The one-dimensional soft-Coulomb model of [Be–H]³⁺

Two electrons on a continuous line repel by w(r) = 1/√(r² + 2.25), in atomic units. Fixed nuclei of charges 4 and 1 at x = −0.5 and 0.5 attract each with v(x) = −4/√((x + 0.5)² + 2.25) − 1/√((x − 0.5)² + 2.25). E is the lowest singlet. Nuclear repulsion is not included.

Bounds, including those on v and orbital energies, are rounded outwards (lower ones down, upper ones up). Tabulated gaps come from the printed numbers.

Cutting the line at ±6 with Neumann conditions can only lower E, and v ≥ −0.852 outside. With one or two electrons out there, their repulsion dropped and the rest bounded as below, the energy is at least −2.769 − 0.852 = −3.621 or −2 × 0.852 = −1.704. So a lower bound for |x| < 6 holds on the whole line, up to −3.621.

At the nuclei, v(−0.5) = −8/3 − 1/√3.25 = −3.221 and v(0.5) = −4/√3.25 − 2/3 = −2.885. Inside the cuts, orbitals 1 to 3 have energies of at least −2.769, −1.986, −1.455. Dropping w gives E ≥ −2 × 2.769 = −5.538.

A preliminary trial state gives E ≤ −4.97. Bazley's inequality w ≥ P[P(w + c)⁻¹P]⁻¹P − c holds for any projection P and shift c > 0. If P keeps the orbital products with energy under the cutoff −4.97 + c, all others stay at or above −4.97, and a finite matrix gives the bound. For the orbitals (1,1) alone, ⟨w⟩ ≈ 0.567 would become 1/0.7942 − 0.7 ≈ 0.559 at c = 0.7. The cutoff −4.27 keeps (1,1) and (1,2), where 1/(w + 0.7) ≈ [[0.794, −0.001], [−0.001, 0.812]]. From unrounded entries and orbital energies, H becomes [[−4.977, 0.002], [0.002, −4.223]], which gives −4.978. The final trial state's main configurations in the first eight orbitals have these uncertified weights.
orbitals | energy | in that matrix's lowest state | in the final trial state
(1,1) | −2 × 2.769 = −5.538 | 1.0000 | 0.9953
(1,3) | −2.769 − 1.455 = −4.224 | left out | 0.0027
(2,2) | −2 × 1.986 = −3.972 | left out | 0.0017
all others | – | under 0.0005 | 0.0003

Rayleigh–Ritz with walls at ±6 gives upper bounds, and gaps are relative to w's effect, 0.562.
c | cutoff | Neumann states | lower | upper | gap | time
0.7 | −4.27 | 2 | −4.9774 | −4.9694 | 1.4% | 20 ms
1.5 | −3.47 | 6 | −4.97593 | −4.97522 | 0.13% | 30 ms
3 | −1.97 | 21 | −4.975716 | −4.975622 | 0.017% | 30 ms
10 | 5.03 | 111 | −4.9756948 | −4.9756915 | 0.00059% | 50 ms
So −4.9756948 ≤ E ≤ −4.9756915. Even without w, the enclosures of the orbital energies would leave a gap of 1.3×10⁻⁶. Removing one electron leaves [Be–H]⁴⁺ in [−2.76824, −2.76823], costing 2.2074515 to 2.2074648.

Moving the two nuclei gives:
distance | nuclear repulsion | that plus E
0.5 | 4w(0.5) = 2.5298 | [−2.52435, −2.52434]
1 | 4w(1) = 2.21880078 | [−2.7568941, −2.7568907]
1.5 | 4w(1.5) = 1.8856 | [−2.97974, −2.97972]
2.5 | 4w(2.5) = 1.3720 | [−3.25667, −3.25666]
The total falls at each step outwards.